Local-energy lower bounds in the singlet M = 0⁺ sector of charges −1, −1, +1 with masses 1, 1, ∞ in a plane

Particles 1, 2 and 3 have charges −1, −1, +1 and masses 1, 1, ∞, and move in a continuous plane, with 1/r potentials. The first two are identical, with spin ½. With ħ = 1,
H = p₁²/2 + p₂²/2 − 1/r₁ − 1/r₂ + 1/r₁₂,
where r₁ and r₂ are measured from particle 3.
The singlet M = 0⁺ sector has angular momentum 0, even parity under reflection and symmetry in the positions of 1 and 2. Its continuum starts at E∞ = −2, the 1s energy of the pair (1, 3). Bound the bottom E₁ of its spectrum from below without knowing any higher level, with gaps relative to |E∞|.

Bounds and the final range are rounded outwards (lower ends down, upper ends up). Gaps come from the printed numbers.

Barta's inequality. Take φ = exp(−S), which needn't be normalizable. Writing ψ = φf gives ⟨H⟩ = ∫ |φ|² Σᵢ|∇ᵢf|²/(2mᵢ) + ⟨Hφ/φ⟩, so E₁ is at least the infimum of the local energy Hφ/φ = V + Σᵢ(ΔᵢS − |∇ᵢS|²)/(2mᵢ). The poles of the potential V cancel if S's slope in each distance is exactly that pair's reduced mass times its attraction, divided by ½ (in a plane), here 1 × 1/0.5 and −0.5 × 1/0.5. That gives S₀ = 2r₁ + 2r₂ − r₁₂ and, with θᵢ the angle at particle i,
Hφ/φ = −5 + 2 cos θ₁ + 2 cos θ₂.
This is least on a straight line, since a stationary triangle would need all three cosines' coefficients to share a strict sign. With particle 1, 2 or 3 in the middle it is −5, −5 or −1, so E₁ ≥ −5. Dropping the repulsion gives −4, which is better. From above, 154 Hylleraas terms give E₁ ≤ −2.2402.

Cubic corrections. Take S = S₀ + P/(ℓ² + r₁² + r₂²) with ℓ = 1, where the cubic P leaves those slopes unchanged wherever two particles meet. Hφ/φ is concave in P, so the best P solves a convex problem. Its terms were dropped one at a time, always the one least missed on a sample of triangles. The table admits them in the reverse order, and gives the best bound so far:
term added | E₁ ≥ | gap/|E∞|
(r₁ + r₂)(r₁r₂ − r₁₂²) | −5 | 1.4
r₁₂² | −4.13 | 0.94
(r₁³ + r₂³) | −3.46 | 0.61
r₁₂³ | −3.42 | 0.59
[r₁r₂(r₁ + r₂ − r₁₂) + r₁₂(r₁² + r₂²)/2] | −3.193 | 0.48
(r₁² + r₂²) | −3.146 | 0.45
With all the terms, ℓ = 0.2 gives −3.65, ℓ = 0.6 gives −3.3 and ℓ = 3 gives −3.5.

Certificates. Clearing denominators turns Hφ/φ − E into a polynomial of degree 11, and its Bernstein coefficients are checked to be nonnegative on boxes of size and shape that cover all triangles, however large. With P's coefficients rounded, which can cost a little,
P = 0.37r₁₂² − 0.47(r₁ + r₂)(r₁r₂ − r₁₂²) proves E₁ ≥ −4.14;
P = 0.56r₁₂² − 0.65(r₁³ + r₂³) − 0.22(r₁ + r₂)(r₁r₂ − r₁₂²) proves E₁ ≥ −3.47;
P = 0.32(r₁² + r₂²) + 0.41r₁₂² − 1.2(r₁³ + r₂³) − 0.46r₁₂³ − 0.75(r₁ + r₂)(r₁r₂ − r₁₂²) + 0.87[r₁r₂(r₁ + r₂ − r₁₂) + r₁₂(r₁² + r₂²)/2] proves E₁ ≥ −3.181. On a few triangles, the local energy of S₀ compares as follows with that for the last P, whose three parts use the unrounded slopes:
r₁, r₂, r₁₂ | Hφ/φ for S₀ | S's three slopes | V | terms linear in S | quadratic term | Hφ/φ
0.3, 0.6, 0.3 | −5.00 | 1.97, 1.53, −0.610 | −1.6667 | 2.5425 | −3.7478 | −2.8720
0.3, 0.6, 0.6 | −2.75 | 1.99, 1.60, −0.418 | −3.333 | 3.441 | −2.644 | −2.536
0.3, 1.5, 1.8 | −1.00 | 2.19, 0.943, −0.254 | −3.44444 | 3.73878 | −2.11030 | −1.81596
0.6, 0.9, 1.2 | −1.88 | 1.83, 1.34, −0.200 | −1.94 | 1.10 | −2.13 | −2.97
0.9, 1.2, 1.5 | −2.20 | 1.64, 1.16, −0.111 | −1.28 | 0.41 | −1.81 | −2.68
1.8, 2.4, 3 | −2.20 | 1.58, 0.979, −0.0903 | −0.639 | 0.064 | −1.585 | −2.160

What holds the cubic bound down at ℓ = 1. The dual optimum (uncertified) is a distribution over the triangles where Hφ/φ is least, here with r₁ ≤ r₂. Each row merges nearby triangles and shows the heaviest:
weight | r₁, r₂, r₁₂
46% | 0.70, 0.70, 1.25
19% | infinitely large, as 1.00 : 1.00 : ≈ 0 (flat)
16% | ≈ 0, 0.617, 0.617 (flat)
13% | 0.280, 0.280, ≈ 0 (flat)
6% | infinitely large, as ≈ 0 : 1.00 : 1.00 (flat)
< 1% | all others

Higher degrees. Take S = S₀ + P/(ℓ² + r₁² + r₂²)ⁿ, with P of degree 2n + 1 and ℓ from a coarse scan:
n | coefficients | ℓ | E₁ ≥ | gap/|E∞| | seconds
1 | 6 | 1 | −3.146 | 0.45 | 0.4
2 | 23 | 1 | −2.433 | 0.096 | 1
3 | 55 | 0.8 | −2.2892 | 0.025 | 8
4 | 106 | 0.6 | −2.2562 | 0.0080 | 20
So −2.2562 ≤ E₁ ≤ −2.2402. The binding energy lies between 0.2402 and 0.2562.